Ground-state bootstrap of a triangle of double wells

On the whole of ℝ³, with ħ = 1, H = ½(p_x² + p_y² + p_z²) + V and
  V = −0.5(x² + y² + z²) + 0.25(x⁴ + y⁴ + z⁴) + 0.25[(x − y)² + (x − z)²] + yz.
Bound the ground energy E₀ on both sides.

Bounds, including derived ones, are rounded outwards (lower ones down, upper ones up). Widths, growth factors and percentages come from the printed numbers, and keep two significant digits.

Expanded, V = 0.25x⁴ + 0.25y⁴ + 0.25z⁴ − 0.5xy − 0.5xz − 0.25y² + yz − 0.25z². The ground state is invariant under (x, y, z) → (−x, −y, −z) and (y, z) → (z, y). The partial derivatives of V are
  V_x = x³ − 0.5y − 0.5z
  V_y = y³ − 0.5x − 0.5y + z
  V_z = z³ − 0.5x + y − 0.5z
Stationarity, ⟨[H, O]⟩ = 0, gives
  O = xp_x: ⟨p_x²⟩ = ⟨x⁴⟩ − 0.5⟨xy⟩ − 0.5⟨xz⟩
  O = yp_y: ⟨p_y²⟩ = ⟨y⁴⟩ − 0.5⟨xy⟩ − 0.5⟨y²⟩ + ⟨yz⟩
  O = xp_y − yp_x: −⟨x³y⟩ + ⟨xy³⟩ − 0.5⟨x²⟩ − 0.5⟨xy⟩ + ⟨xz⟩ + 0.5⟨y²⟩ + 0.5⟨yz⟩ = 0
  O = xp_z − zp_x: −⟨x³z⟩ + ⟨xz³⟩ − 0.5⟨x²⟩ + ⟨xy⟩ − 0.5⟨xz⟩ + 0.5⟨yz⟩ + 0.5⟨z²⟩ = 0
So E₀ = ⟨ε⟩, with ε = 0.75x⁴ + 0.75y⁴ + 0.75z⁴ − xy − xz − 0.5y² + 2yz − 0.5z².

Every state has ⟨O†O⟩ ≥ 0, and the ground state also has ⟨O†[H, O]⟩ ≥ 0, as O cannot lower its energy. For O = ∂_x + W, with a polynomial W, these are ⟨P⟩ ≥ 0 and ⟨N⟩ ≥ 0, where
  P = xV_x + W² − W_x, N = ½V_xx − 2WV_x + 0.5|∇W|², and likewise in the other variables.

From below:
  O = ∂_x + 0.8x − 0.2y − 0.2z: P₁ = x⁴ + 0.64x² − 0.82xy − 0.82xz + 0.04y² + 0.08yz + 0.04z² − 0.8
  O = ∂_y − 0.2x + 0.8y + 0.6z: P₂ = y⁴ + 0.04x² − 0.82xy − 0.24xz + 0.14y² + 1.96yz + 0.36z² − 0.8
  O = ∂_z − 0.2x + 0.6y + 0.8z: P₃ = z⁴ + 0.04x² − 0.24xy − 0.82xz + 0.36y² + 1.96yz + 0.14z² − 0.8
  ε − 0.5P₁ − 0.5P₂ − 0.5P₃ = 0.25x⁴ + 0.25y⁴ + 0.25z⁴ − 0.36x² − 0.06xy − 0.06xz − 0.77y² − 0.77z² + 1.2
This equals −0.3 + vᵀGv, where the positive pivots of G's Gaussian elimination show that it is a sum of squares:
  v = (z², y², xz, xy, x², 1), G = [0.25, 0, 0, 0, −0.01, −0.385; 0, 0.25, 0, 0, −0.01, −0.385; 0, 0, 0.02, 0, 0, −0.03; 0, 0, 0, 0.02, 0, −0.03; −0.01, −0.01, 0, 0, 0.25, −0.18; −0.385, −0.385, −0.03, −0.03, −0.18, 1.5], pivots ≈ 0.25, 0.25, 0.020, 0.020, 0.25, 0.046
Hence E₀ ≥ −0.3.

From above:
  O = ∂_x + 1.9x: N₄ = −3.8x⁴ + 1.5x² + 1.9xy + 1.9xz + 1.805
  O = ∂_y + 1.5y + 0.2z: N₅ = −3y⁴ − 0.4y³z + 1.5xy + 0.2xz + 3y² − 2.8yz − 0.4z² + 0.895
  O = ∂_z + 0.2y + 1.5z: N₆ = −0.4yz³ − 3z⁴ + 0.2xy + 1.5xz − 0.4y² − 2.8yz + 3z² + 0.895
  −ε − 0.25N₄ − 0.31N₅ − 0.31N₆ = 0.2x⁴ + 0.18y⁴ + 0.124y³z + 0.124yz³ + 0.18z⁴ − 0.375x² − 0.002xy − 0.002xz − 0.306y² − 0.264yz − 0.306z² − 1.00615
This equals −1.53 + vᵀGv:
  v = (z², yz, y², xz, xy, x², 1), G = [0.18, 0.062, −0.028, 0, 0, −0.003, −0.153; 0.062, 0.056, 0.062, 0, −0.0002, 0.003, −0.132; −0.028, 0.062, 0.18, 0.0002, 0, −0.003, −0.153; 0, 0, 0.0002, 0.006, −0.003, 0, −0.001; 0, −0.0002, 0, −0.003, 0.006, 0, −0.001; −0.003, 0.003, −0.003, 0, 0, 0.2, −0.1875; −0.153, −0.132, −0.153, −0.001, −0.001, −0.1875, 0.52385], pivots ≈ 0.18, 0.035, 0.027, 0.0060, 0.0045, 0.19, 0.027
Hence E₀ ≤ 1.53.

Give weight 1 to x, y and z and weight 2 to each momentum. Both conditions, for all O up to a total weight, and stationarity, for products of two such O, form a semidefinite program in the moments. Its least and greatest ⟨H⟩ bound E₀, and its duals are checked exactly. The width between the bounds is relative to the zero-point energy, E₀ − min V ≈ 1.92.

constraints | free moments | lower | upper | width | seconds
⟨V⟩ with position moments only | 13 | −1.1276 | none | — | 0.02
weight 2, without ⟨O†[H, O]⟩ ≥ 0 | 12 | −0.13 | none | — | 0.03
weight 2 (13 operators) | 12 | −0.13 | 1.46 | 0.83 | 0.06
weight 3 (32 operators) | 32 | 0.764 | 0.981 | 0.11 | 0.1
weight 4 (71 operators) | 65 | 0.79022 | 0.837 | 0.024 | 0.7
weight 5 (140 operators) | 129 | 0.7907329 | 0.79109 | 1.9×10⁻⁴ | 8
weight 6 (259 operators) | 225 | 0.79073782 | 0.79073880 | 5.1×10⁻⁷ | 75

Trial states give E₀ ≤ 0.99 (Hartree product) and E₀ ≤ 0.79073803 (24 oscillator states a variable). The bootstrap's upper bound passes the first at weight 3.

With constraints left out at weight 4, each bound's distance from the opposite end of the best interval, [0.79073782, 0.79073803], grows by the factor in brackets:

restriction | lower | upper
momenta appear in no product | 0.751 (×77) | 1.34 (×12)
no product of two momenta | 0.7874 (×6.4) | 0.850 (×1.3)
⟨O†O⟩ only without momenta | 0.43 (×700) | 1.01 (×4.7)
⟨O†[H, O]⟩ ≥ 0 only to weight 3, stationarity kept | 0.764 (×52) | 0.99 (×4.3)
⟨O†O⟩ only to weight 3 | 0.772 (×36) | 0.90 (×2.4)

The same constraints bound other means. The further columns are uncertified.

mean of | certified at weight 4 | a loose optimum at weight 2, without ⟨O†[H, O]⟩ ≥ 0 | Hartree product state
x² | [0.4796, 0.4840] | 0.71 | 0.46
y² | [0.776, 0.854] | 1.54 | 0.81
xy | [0.0582, 0.0639] | 0.12 | 0 within 10⁻⁴
yz | [−0.519, −0.425] | −1.14 | −0.38
x⁴ | [0.6168, 0.6234] | 0.51 | 0.56
p_x² | [0.5584, 0.5599] | 0.39 | 0.56

The covariance of x and y is in [0.0582, 0.0639], so they are correlated. O = y − z − 0.01xy² + 0.01xz² − 0.05y³ + 0.07y²z − 0.07yz² + 0.05z³ has zero mean, ⟨O[H, O]⟩ ≤ 0.6492 and ⟨O²⟩ ≥ 1.6694, so E₁ − E₀ ≤ 0.389 (diagonalization gives 0.367). A Gaussian with variances 0.44, 0.38 and 0.38, centred at (0, −0.59, 0.59), gives E₀ ≤ 1.050, above the best upper bound by 14% of the zero-point energy.